Extinction rate of a population with one-way infection and triplet annihilation

Each site of an infinite chain is empty (0) or holds a particle (1). Strings of adjacent sites change as follows:
1 → 0 at rate 1
10 → 11 at rate 1
111 → 000 at rate 1
Bound the gap α above the empty state: the supremum of the rates at which the mean particle number decays exponentially from every finite start.

Bounds are rounded outwards (lower ones down, upper ones up). The percentage width comes from the printed bounds.

Let [w] count the occurrences of a pattern w, with * for any site, and let a prime denote the expected rate of change. Empty sites can be eliminated, as in [10] = [1] − [11]. Then
[1]′ = −[11] − 3[111]
[11]′ = [1] − 3[11] + [1*1] − 3[111] − 2[1111]
[1*1]′ = [11] − 2[1*1] − 2[111] + [1**1] − [11*1] − 2[1111] − [1*111] − [111*1]
[111]′ = [11] + [1*1] − 6[111] + [1*11] − 3[1111] − 2[11111]

Lower bounds. These equations need not close. It is enough to find a combination F, at least a multiple of the particle number, with F′ ≤ −γF in every finite configuration; then α ≥ γ.
- F = [1] has F′ = −[11] − 3[111]. On the configurations 1, 11, 101, 111, 1001, 1011, 1101, 1111, −F′/F is 0, 0.50, 0, 1.67, 0, 0.33, 0.33, 2.25. In general −F′ = [11] + 3[111] ≥ 0, which does not show decay.
- F = 50[1] − 19[11] = 31[1] + 19[01] has F′ = −19[1] + 7[11] − 19[1*1] − 93[111] + 38[1111]. On the configurations 1, 11, 101, 111, 1001, 1011, 1101, 1111, −F′/F is 0.38, 0.38, 0.57, 1.38, 0.38, 0.53, 0.53, 1.69. In general −F′ − 0.38F = 0.22[11] + 19[101] + 74[111] + 38[0111] ≥ 0, so α ≥ 0.38.
- F = 50[1] − 23[11] − 12[1*1] + 4[111] = 19[1] + 19[01] + 12[001] + 8[011] has F′ = −23[1] + 11[11] + 5[1*1] − 81[111] − 12[1**1] + 4[1*11] + 12[11*1] + 58[1111] + 12[1*111] + 12[111*1] − 8[11111]. On the configurations 1, 11, 101, 111, 1001, 1011, 1101, 1111, −F′/F is 0.46, 0.45, 0.47, 1.28, 0.58, 0.53, 0.46, 1.30. In general −F′ − 0.45F = 0.175[1] + 0.725[101] + 1.275[111] + 0.325[0010] + 54[0111] + 12[1001] + 7.675[1011] + 12[00111] + 16[01111] + 12[11100] ≥ 0, so α ≥ 0.45.

Upper bounds. Ending the process once its particles span more than 3 sites only speeds the decay. The shapes 1, 11, 101, 111 then have the generator G = [[−2,1,0,0], [2,−3,0,1], [2,0,−4,1], [0,2,1,−5]]. The vector f = (13, 16, 11, 10) has −Gf = (10, 12, 8, 7) ≤ 0.770f, so α ≤ 0.770. Widths 2, 4, 6, 9, 12 with f optimized give 1.00, 0.660, 0.610, 0.5987, 0.59767 (the last in 4 s).

An F with F′ ≥ −γF likewise gives α ≤ γ. Linear programs over the patterns up to each length, verified in integers, give:
length | α ≥ | α ≤ | seconds
1 | none | 4.00 | 0.2
2 | 0.381 | 1.39 | 0.2
3 | 0.458 | 1.01 | 0.2
4 | 0.581 | 0.711 | 0.2
5 | 0.5946 | 0.640 | 0.3
6 | 0.59695 | 0.614 | 0.7
8 | 0.59754 | 0.6005 | 9

So 0.59754 ≤ α ≤ 0.59767, a width of 0.022% of the upper bound. Of the lengths tried, 2 is the first to prove exponential extinction.